Three-index conditions on a few orbitals: H₃PCl⁺ with P–Cl at 3.3 Å, (8e, 8o)

The model geometry is C3v, with these bond lengths in Å: P–Cl 1.96; each P–H 1.40. Angle: H1–P–H2 108°. From there P–Cl is set to 3.3 Å, the pieces moving rigidly. H is the Coulomb Hamiltonian of 8 electrons in the 8 natural orbitals of a ¹A′ CASSCF/cc-pVDZ solution, with 13 inner orbitals (10 a′, 3 a″) kept full. This finite model is defined by its integrals in double precision, and its lower bounds say nothing about the continuum.

Orbitals (Cs labels; main atomic weights):
1 (a′): σ(P–H); P 3s 59%, H 1s 32%
2 (a′): σ(P–H1); P 3p 49%, H1 1s 32%
3 (a″): σ(P–H2, P–H3); P 3p 49%, H2/H3 1s 48%
4 (a′): σ(P–Cl); Cl 3p 48%, P 3p 43%
5 (a′): σ*(P–Cl); Cl 3p 51%, P 3p 38%
6 (a′): σ*(P–H); H 1s 56%, P 3s 25%
7 (a′): σ*(P–H1); P 3p 48%, H1 1s 33%
8 (a″): σ*(P–H2, P–H3); H2/H3 1s 49%, P 3p 48%

The determinant Φ with occupations |22220000⟩ lies at −801.5306 hartree. E is H's lowest singlet eigenvalue, in millihartree (mEh) from there, and −E will be called the correlation energy. On which orbitals must T1 and T2′ be imposed to mend the DQG lower bound?

Energy bounds are rounded outwards (lower ones down, upper ones up). The gaps and percentages that follow come from the printed numbers.

⟨H⟩ is linear in the one- and two-electron density matrices (the moments), so its minimum under conditions that every state obeys is a lower bound, here certified in interval arithmetic. The minimizing moments are called the optimum. With annihilators a, occupations n = a†a and their total N, ⟨B†B⟩ ≥ 0 for any linear combination B of monomials aa (D), a†a† (Q) or a†a (G). For aaa (T1) or a†aa (T2), the three-electron terms cancel in ⟨B†B + BB†⟩ ≥ 0. T2′ is ⟨B†B + CC†⟩ ≥ 0, where C is of type a†aa and B adds single annihilators to it. The moments are spin-invariant, and obey the sum rules ⟨X(N − 8)⟩ = ⟨XS_z⟩ = 0 for X = 1 or a†a.

Full CI (924 ¹A′ functions) gives a state Ψ with the leading weights |22220000⟩ 0.718, |22202000⟩ 0.246, |20220020⟩ 0.0030, |22020002⟩ 0.0030, |11220110⟩ 0.0023, |12120101⟩ 0.0023 and occupations 1.986, 1.973, 1.973, 1.488, 0.514, 0.024, 0.021, 0.021. Ψ proves E ≤ −143.911 and is numerically exact, so a lower bound's gap to that is its own slack. DQG gives E ≥ −161.41 in 0.2 s, a gap of 17.499 mEh, or 12% of the correlation energy.

Restricted to k orbitals, T1 and T2′ are matrices with one row for each operator, or k(2k² − k + 1) spin-adapted rows. The DQG optimum, with (uncertified) occupations 1.974, 1.967, 1.967, 1.491, 0.513, 0.030, 0.029, 0.029, violates them by over 10⁻⁵ on 10 of the 28 pairs, 44 of the 56 triples and 69 of the 70 quadruples of orbitals. An eigenvalue is the least value of a condition's mean square over B with coefficients of norm 1. Each line below adds the conditions on one of the most violated sets to DQG, or on all sets of a size at once, as separate matrices.
orbitals | rows | lowest eigenvalue | E ≥ | DQG gap closed
{5,6} | 14 | −0.0022 | −161.33 | 0.5%
{1,7} | 14 | −0.0011 | −161.40 | 0.1%
{1,4,6} | 48 | −0.0078 | −161.10 | 1.8%
{1,5,6} | 48 | −0.0057 | −161.04 | 2.1%
{4,5,6} | 48 | −0.0051 | −161.12 | 1.7%
{1,4,5,6} | 116 | −0.017 | −158.95 | 14%
{1,4,6,7} | 116 | −0.0090 | −160.84 | 3.3%
{1,4,6,8} | 116 | −0.0089 | −161.01 | 2.3%
{1,2,4,6} | 116 | −0.0083 | −160.76 | 3.7%
all pairs | 392 | – | −161.20 | 1.2%
all triples | 2688 | – | −159.95 | 8.3%
all quadruples | 8120 | – | −156.26 | 29%

Now grow the best of those quadruples, 1 [σ(P–H)], 4 [σ(P–Cl)], 5 [σ*(P–Cl)] and 6 [σ*(P–H)], by adding each time the orbital that exposes the lowest eigenvalue. The DQG optimum violates T1 on the set. Take B₁ = a₆↓a₄↑a₁↑ and B₂ = a₅↓a₄↑a₁↑ (braces are anticommutators).
rounded mean of | Ψ | DQG
{B₁†, B₁} = n₁↑n₄↑n₆↓ + (1−n₁↑)(1−n₄↑)(1−n₆↓) = 1 − n₁↑ − n₄↑ − n₆↓ + n₁↑n₄↑ + n₁↑n₆↓ + n₄↑n₆↓ | 0.0072 | 0.0031
{B₂†, B₂} = n₁↑n₄↑n₅↓ + (1−n₁↑)(1−n₄↑)(1−n₅↓) | 0.0019 | 0.0019
{B₁†, B₂} = [n₁↑n₄↑ − (1−n₁↑)(1−n₄↑)]a†₆↓a₅↓ = −(1 − n₁↑ − n₄↑)a†₆↓a₅↓ | −0.0025 | −0.0040
In the last column the cross term's size exceeds the Cauchy–Schwarz limit √(0.0031×0.0019) = 0.0024. For B = B₁ + B₂, ⟨B†B + BB†⟩ = 0.0031 + 0.0019 − 2×0.0040 = −0.0030, against 0.0041 in Ψ.
The DQG optimum violates T2′ on the set. Take B₁ = a†₅↓a₅↑a₁↓ and B₂ = a†₅↓a₆↑a₁↓.
rounded mean of | Ψ | DQG
{B₁†, B₁} = n₁↓n₅↑(1−n₅↓) + (1−n₁↓)(1−n₅↑)n₅↓ = n₅↓ + n₁↓n₅↑ − n₁↓n₅↓ − n₅↑n₅↓ | 0.0029 | 0.0030
{B₂†, B₂} = n₁↓(1−n₅↓)n₆↑ + (1−n₁↓)n₅↓(1−n₆↑) | 0.0081 | 0.0030
{B₁†, B₂} = [n₁↓(1−n₅↓) − (1−n₁↓)n₅↓]a†₅↑a₆↑ = (n₁↓ − n₅↓)a†₅↑a₆↑ | −0.0020 | −0.0056
In the last column the cross term's size exceeds the Cauchy–Schwarz limit √(0.0030×0.0030) = 0.0030. For B = B₁ + B₂, ⟨B†B + BB†⟩ = 0.0030 + 0.0030 − 2×0.0056 = −0.0052, against 0.0070 in Ψ. With 116 rows on {1,4,5,6} (0.3 s), E ≥ −158.95: 14% of the DQG gap is closed.

Adding orbital 2, 3, 7 or 8 would expose an eigenvalue of −0.0060, −0.0047, −0.0065 or −0.0048, so 7 [σ*(P–H1)] is next. The previous optimum violates T1 on the enlarged set. Take B₁ = a₇↑a₅↑a₁↓ and B₂ = a₇↑a₅↑a₄↓.
rounded mean of | Ψ | optimum
{B₁†, B₁} = n₁↓n₅↑n₇↑ + (1−n₁↓)(1−n₅↑)(1−n₇↑) = 1 − n₁↓ − n₅↑ − n₇↑ + n₁↓n₅↑ + n₁↓n₇↑ + n₅↑n₇↑ | 0.0057 | 0.0048
{B₂†, B₂} = n₄↓n₅↑n₇↑ + (1−n₄↓)(1−n₅↑)(1−n₇↑) | 0.0014 | 0.0012
{B₁†, B₂} = [n₅↑n₇↑ − (1−n₅↑)(1−n₇↑)]a†₁↓a₄↓ = −(1 − n₅↑ − n₇↑)a†₁↓a₄↓ | 0.0011 | 0.0031
In the last column the cross term's size exceeds the Cauchy–Schwarz limit √(0.0048×0.0012) = 0.0024. For B = B₁ − 2B₂, ⟨B†B + BB†⟩ = 0.0048 + 4×0.0012 − 4×0.0031 = −0.0028, against 0.0069 in Ψ.
The previous optimum violates T2′ on the enlarged set. Take B₁ = a†₆↓a₇↑a₅↑, B₂ = a†₇↓a₆↑a₅↑, B₃ = a†₇↓a₇↑a₅↑ and B₄ = a†₇↓a₇↑a₆↑.
rounded mean of | Ψ | optimum
{B₁†, B₁} = n₅↑(1−n₆↓)n₇↑ + (1−n₅↑)n₆↓(1−n₇↑) = n₆↓ − n₅↑n₆↓ + n₅↑n₇↑ − n₆↓n₇↑ | 0.0080 | 0.0063
{B₂†, B₂} = n₅↑n₆↑(1−n₇↓) + (1−n₅↑)(1−n₆↑)n₇↓ | 0.0071 | 0.0049
{B₃†, B₃} = n₅↑n₇↑(1−n₇↓) + (1−n₅↑)(1−n₇↑)n₇↓ | 0.0046 | 0.0026
{B₄†, B₄} = n₆↑n₇↑(1−n₇↓) + (1−n₆↑)(1−n₇↑)n₇↓ | 0.0024 | 0.0021
{B₁†, B₂} = −[n₅↑ + (1−n₅↑)]a†₇↑a†₇↓a₆↓a₆↑ = −a†₇↑a†₇↓a₆↓a₆↑ | −0.0041 | −0.0038
{B₁†, B₃} = −[n₅↑n₇↑ − (1−n₅↑)(1−n₇↑)]a†₇↓a₆↓ = (1 − n₅↑ − n₇↑)a†₇↓a₆↓ | −0.0017 | −0.0016
{B₁†, B₄} = −[n₇↑ + (1−n₇↑)]a†₅↑a†₇↓a₆↓a₆↑ = −a†₅↑a†₇↓a₆↓a₆↑ | 0.0000 | 0.0000
{B₂†, B₃} = [n₅↑(1−n₇↓) − (1−n₅↑)n₇↓]a†₆↑a₇↑ = (n₅↑ − n₇↓)a†₆↑a₇↑ | −0.0017 | −0.0016
{B₂†, B₄} = −[n₆↑(1−n₇↓) − (1−n₆↑)n₇↓]a†₅↑a₇↑ = −(n₆↑ − n₇↓)a†₅↑a₇↑ | −0.0004 | 0.0014
{B₃†, B₄} = [n₇↑(1−n₇↓) − (1−n₇↑)n₇↓]a†₅↑a₆↑ = (n₇↑ − n₇↓)a†₅↑a₆↑ | 0.0007 | 0.0014
For B = B₁ + B₂ + B₃ − B₄, the last column gives ⟨B†B + BB†⟩ = 0.0063 + 0.0049 + 0.0026 + 0.0021 − 2×0.0038 − 2×0.0016 − 2×0.0000 − 2×0.0016 − 2×0.0014 − 2×0.0014 = −0.0037, against 0.0065 in Ψ. With 230 rows on {1,4,5,6,7} (0.4 s), E ≥ −158.01: 19% of the DQG gap is closed.

Adding orbital 2, 3 or 8 would expose an eigenvalue of −0.011, −0.0066 or −0.0070, so 2 [σ(P–H1)] is next. The previous optimum violates T1 on the enlarged set. Take B₁ = a₆↑a₂↓a₂↑, B₂ = a₇↑a₁↓a₁↑ and B₃ = a₇↑a₂↓a₂↑, with {B₁†, B₂} = 0.
rounded mean of | Ψ | optimum
{B₁†, B₁} = n₂↑n₂↓n₆↑ + (1−n₂↑)(1−n₂↓)(1−n₆↑) = 1 − n₂↑ − n₂↓ − n₆↑ + n₂↑n₂↓ + n₂↑n₆↑ + n₂↓n₆↑ | 0.0116 | 0.0101
{B₂†, B₂} = n₁↑n₁↓n₇↑ + (1−n₁↑)(1−n₁↓)(1−n₇↑) | 0.0093 | 0.0085
{B₃†, B₃} = n₂↑n₂↓n₇↑ + (1−n₂↑)(1−n₂↓)(1−n₇↑) | 0.0050 | 0.0022
{B₁†, B₃} = [n₂↑n₂↓ − (1−n₂↑)(1−n₂↓)]a†₆↑a₇↑ = −(1 − n₂↑ − n₂↓)a†₆↑a₇↑ | −0.0049 | −0.0043
{B₂†, B₃} = [n₇↑ + (1−n₇↑)]a†₁↑a†₁↓a₂↓a₂↑ = a†₁↑a†₁↓a₂↓a₂↑ | 0.0031 | 0.0039
For B = B₁ − B₂ + 2B₃, the last column gives ⟨B†B + BB†⟩ = 0.0101 + 0.0085 + 4×0.0022 − 4×0.0043 − 4×0.0039 = −0.0054, against 0.0089 in Ψ.
The previous optimum violates T2′ on the enlarged set. Take B₁ = a†₇↓a₆↑a₂↑, B₂ = a†₆↓a₇↑a₁↑ and B₃ = a†₇↓a₇↑a₂↑, with {B₁†, B₂} = 0.
rounded mean of | Ψ | optimum
{B₁†, B₁} = n₂↑n₆↑(1−n₇↓) + (1−n₂↑)(1−n₆↑)n₇↓ = n₇↓ + n₂↑n₆↑ − n₂↑n₇↓ − n₆↑n₇↓ | 0.0114 | 0.0116
{B₂†, B₂} = n₁↑(1−n₆↓)n₇↑ + (1−n₁↑)n₆↓(1−n₇↑) | 0.0088 | 0.0087
{B₃†, B₃} = n₂↑n₇↑(1−n₇↓) + (1−n₂↑)(1−n₇↑)n₇↓ | 0.0050 | 0.0021
{B₁†, B₃} = [n₂↑(1−n₇↓) − (1−n₂↑)n₇↓]a†₆↑a₇↑ = (n₂↑ − n₇↓)a†₆↑a₇↑ | −0.0042 | −0.0037
{B₂†, B₃} = −[n₇↑ + (1−n₇↑)]a†₁↑a†₇↓a₆↓a₂↑ = −a†₁↑a†₇↓a₆↓a₂↑ | 0.0035 | 0.0045
For B = B₁ − B₂ + 2B₃, the last column gives ⟨B†B + BB†⟩ = 0.0116 + 0.0087 + 4×0.0021 − 4×0.0037 − 4×0.0045 = −0.0041, against 0.0094 in Ψ. With 402 rows on {1,2,4,5,6,7} (1.2 s), E ≥ −153.19: 47% of the DQG gap is closed.

Adding orbital 3 or 8 would expose an eigenvalue of −0.0052 or −0.0071, so 8 [σ*(P–H2, P–H3)] is next. With 644 rows on {1,2,4,5,6,7,8} (1.7 s), E ≥ −150.31: 63% of the DQG gap is closed.

Orbital 3 [σ(P–H2, P–H3)] comes last. With 968 rows on {1,2,3,4,5,6,7,8} (3.9 s), E ≥ −144.177: 98% of the DQG gap is closed, and 0.266 mEh (0.18% of the correlation energy) is left.

Leaving one orbital out loses part of the full gain, from DQG to T1 and T2′ on all orbitals:
orbital | occupation in Ψ | E ≥ | share of the full gain lost
1 [σ(P–H)] | 1.986 | −153.91 | 56%
2 [σ(P–H1)] | 1.973 | −151.60 | 43%
3 [σ(P–H2, P–H3)] | 1.973 | −150.31 | 36%
4 [σ(P–Cl)] | 1.488 | −151.21 | 41%
5 [σ*(P–Cl)] | 0.514 | −151.39 | 42%
6 [σ*(P–H)] | 0.024 | −153.73 | 55%
7 [σ*(P–H1)] | 0.021 | −152.21 | 47%
8 [σ*(P–H2, P–H3)] | 0.021 | −150.82 | 39%

So 7 of the 8 orbitals, with 67% of the rows, bring 64% of what all 8 gain.